Testing a local energy with a kink for a quartic potential on the line

(a) A particle on the line has H = −d²/dx² + V with V = x⁴ − x²/4 − |x|/4 (ħ²/2m = 1). E₀ is its lowest energy. It is claimed that ξ = exp(|x|/2 − 7x²/10 − |x|³/20) has Hξ/ξ ≥ C = 27/25 for x ≠ 0, and hence that E₀ ≥ C. Check the argument and its conclusion.
(b) As in (a), with V = x⁴ − x²/2 − |x|/4, ξ = exp(|x|/2 − 5x²/8 − |x|³/16) and C = 745/768.
(c) As in (a), with V = x⁴ − x² − |x|/4, ξ = exp(|x|/2 − 12x²/25 − 2|x|³/15) and C = 71/100.

Bounds are rounded outwards (lower ones down, upper ones up). Gaps and percentages come from the rounded numbers as printed.

(a) The ground state has no node, so work among even states. By symmetry all formulas are written for x > 0.

With W = −ξ′/ξ = 3x²/20 + 7x/5 − 1/2 and U = V + W′ − W²,
  W′ = 3x/10 + 7/5 and W² = 9x⁴/400 + 21x³/50 + 181x²/100 − 7x/5 + 1/4
  U = 391x⁴/400 − 21x³/50 − 103x²/50 + 29x/20 + 23/20
  U − 27/25 = (x − 1)²(391x²/400 + 307x/200 + 3/112) + (1/175)(x − 11/4)² ≥ 0
so the premise is right. But W jumps from 1/2 to −1/2 at the origin, which adds −δ(x) to U. The argument proves only H + δ(x) ≥ 27/25.

The state ψ = e^(−a²x²/2) has ⟨xⁿ⁺²⟩/⟨xⁿ⟩ = (n + 1)/(2a²) and ⟨x⟩ = 1/(√π·a), and kinetic energy a²/2. So ⟨H⟩ = a²/2 + 3/(4a⁴) − 1/(8a²) − 1/(4√π·a), which has a minimum near a = 1.16, and a = 5/4 gives E₀ ≤ 25/32 + 192/625 − 2/25 − 1/(5√π) < 0.896. That is less than C, so the conclusion is false.

A valid lower bound. For real W(x), integrating ‖ψ′ + Wψ‖² by parts gives H = A†A + U, with A = d/dx + W and U = V + W′ − W² (W(0) = 0 leaves no boundary term). As A†A ≥ 0, E₀ ≥ inf U, and a number lies under U if the difference can be written with no negative term. With W = bx² + ax, U = (1 − b²)x⁴ − 2abx³ − (a² + 1/4)x² + (2b − 1/4)x + a, and inf U is largest near a = 0.728 and b = 0.464. For W = 13x²/25 + 18x/25,
  W′ = 26x/25 + 18/25 and W² = 169x⁴/625 + 468x³/625 + 324x²/625
  U = 456x⁴/625 − 468x³/625 − 1921x²/2500 + 79x/100 + 18/25
  U − 18/25 = x(x − 1)²(456x/625 + 43/480) + (37249/60000)x(x − 205/193)² ≥ 0
so E₀ ≥ 18/25 = 0.72.

So 0.720 ≤ E₀ ≤ 0.896, a gap of 18% of the zero-point energy (0.966). Numerically (uncertified) E₀ ≈ 0.8412. On the same scale the lower bound misses it by 13%, and the upper by 5.7%. C = 1.08 lies above the numerical E₀ by 25% of that scale.

(b) With W = −ξ′/ξ = 3x²/16 + 5x/4 − 1/2 and U = V + W′ − W²,
  W′ = 3x/8 + 5/4 and W² = 9x⁴/256 + 15x³/32 + 11x²/8 − 5x/4 + 1/4
  U = 247x⁴/256 − 15x³/32 − 15x²/8 + 11x/8 + 1
  U − 745/768 = (x − 1)²(247x²/256 + 551x/384 + 23/768) + 5x³/192 ≥ 0
so the premise is right. But W jumps from 1/2 to −1/2 at the origin, which adds −δ(x) to U. The argument proves only H + δ(x) ≥ 745/768.

The state ψ = e^(−a²x²/2) has ⟨xⁿ⁺²⟩/⟨xⁿ⟩ = (n + 1)/(2a²) and ⟨x⟩ = 1/(√π·a), and kinetic energy a²/2. So ⟨H⟩ = a²/2 + 3/(4a⁴) − 1/(4a²) − 1/(4√π·a), which has a minimum near a = 1.14, and a = 6/5 gives E₀ ≤ 18/25 + 625/1728 − 25/144 − 5/(24√π) < 0.791. That is less than C, so the conclusion is false.

A valid lower bound. With W = bx² + ax, U = (1 − b²)x⁴ − 2abx³ − (a² + 1/2)x² + (2b − 1/4)x + a, and inf U is largest near a = 0.617 and b = 0.499. For W = x²/2 + 5x/8,
  W′ = x + 5/8 and W² = x⁴/4 + 5x³/8 + 25x²/64
  U = 3x⁴/4 − 5x³/8 − 57x²/64 + 3x/4 + 5/8
  U − 75/128 = 3x⁴/4 − 5x³/8 − 57x²/64 + 3x/4 + 5/128 = (x − 1)²(3x²/4 + 7x/8 + 1/64) + (3/32)(x − 1/2)² ≥ 0
so E₀ ≥ 75/128 > 0.585.

So 0.585 ≤ E₀ ≤ 0.791, a gap of 22% of the zero-point energy (0.940). Numerically (uncertified) E₀ ≈ 0.7399. On the same scale the lower bound misses it by 16%, and the upper by 5.4%. C ≈ 0.9701 lies above the numerical E₀ by 24% of that scale.

(c) With W = −ξ′/ξ = 2x²/5 + 24x/25 − 1/2 and U = V + W′ − W²,
  W′ = 4x/5 + 24/25 and W² = 4x⁴/25 + 96x³/125 + 326x²/625 − 24x/25 + 1/4
  U = 21x⁴/25 − 96x³/125 − 951x²/625 + 151x/100 + 71/100
  U − 71/100 = x(x − 6/5)²(21x/25 + 31/125) + x(x − 267/250)² + 383x/31250 ≥ 0
so the premise is right. But W jumps from 1/2 to −1/2 at the origin, which adds −δ(x) to U. The argument proves only H + δ(x) ≥ 71/100.

The state ψ = e^(−a²x²/2) has ⟨xⁿ⁺²⟩/⟨xⁿ⟩ = (n + 1)/(2a²) and ⟨x⟩ = 1/(√π·a), and kinetic energy a²/2. So ⟨H⟩ = a²/2 + 3/(4a⁴) − 1/(2a²) − 1/(4√π·a), which has a minimum near a = 1.09, and a = 1 gives E₀ ≤ 1/2 + 3/4 − 1/2 − 1/(4√π) = 3/4 − 1/(4√π) < 0.609. That is less than C, so the conclusion is false.

A valid lower bound. With W = bx² + ax, U = (1 − b²)x⁴ − 2abx³ − (a² + 1)x² + (2b − 1/4)x + a, and inf U is largest near a = 0.374 and b = 0.586. For W = 9x²/16 + 3x/8,
  W′ = 9x/8 + 3/8 and W² = 81x⁴/256 + 27x³/64 + 9x²/64
  U = 175x⁴/256 − 27x³/64 − 73x²/64 + 7x/8 + 3/8
  U − 7/20 = (x − 1)²(175x²/256 + 37x/40 + 1/40) + 13x³/640 + x²/1280 ≥ 0
so E₀ ≥ 7/20 = 0.35.

So 0.350 ≤ E₀ ≤ 0.609, a gap of 27% of the zero-point energy (0.953). Numerically (uncertified) E₀ ≈ 0.5187. On the same scale the lower bound misses it by 18%, and the upper by 9.5%. C = 0.71 lies above the numerical E₀ by 20% of that scale.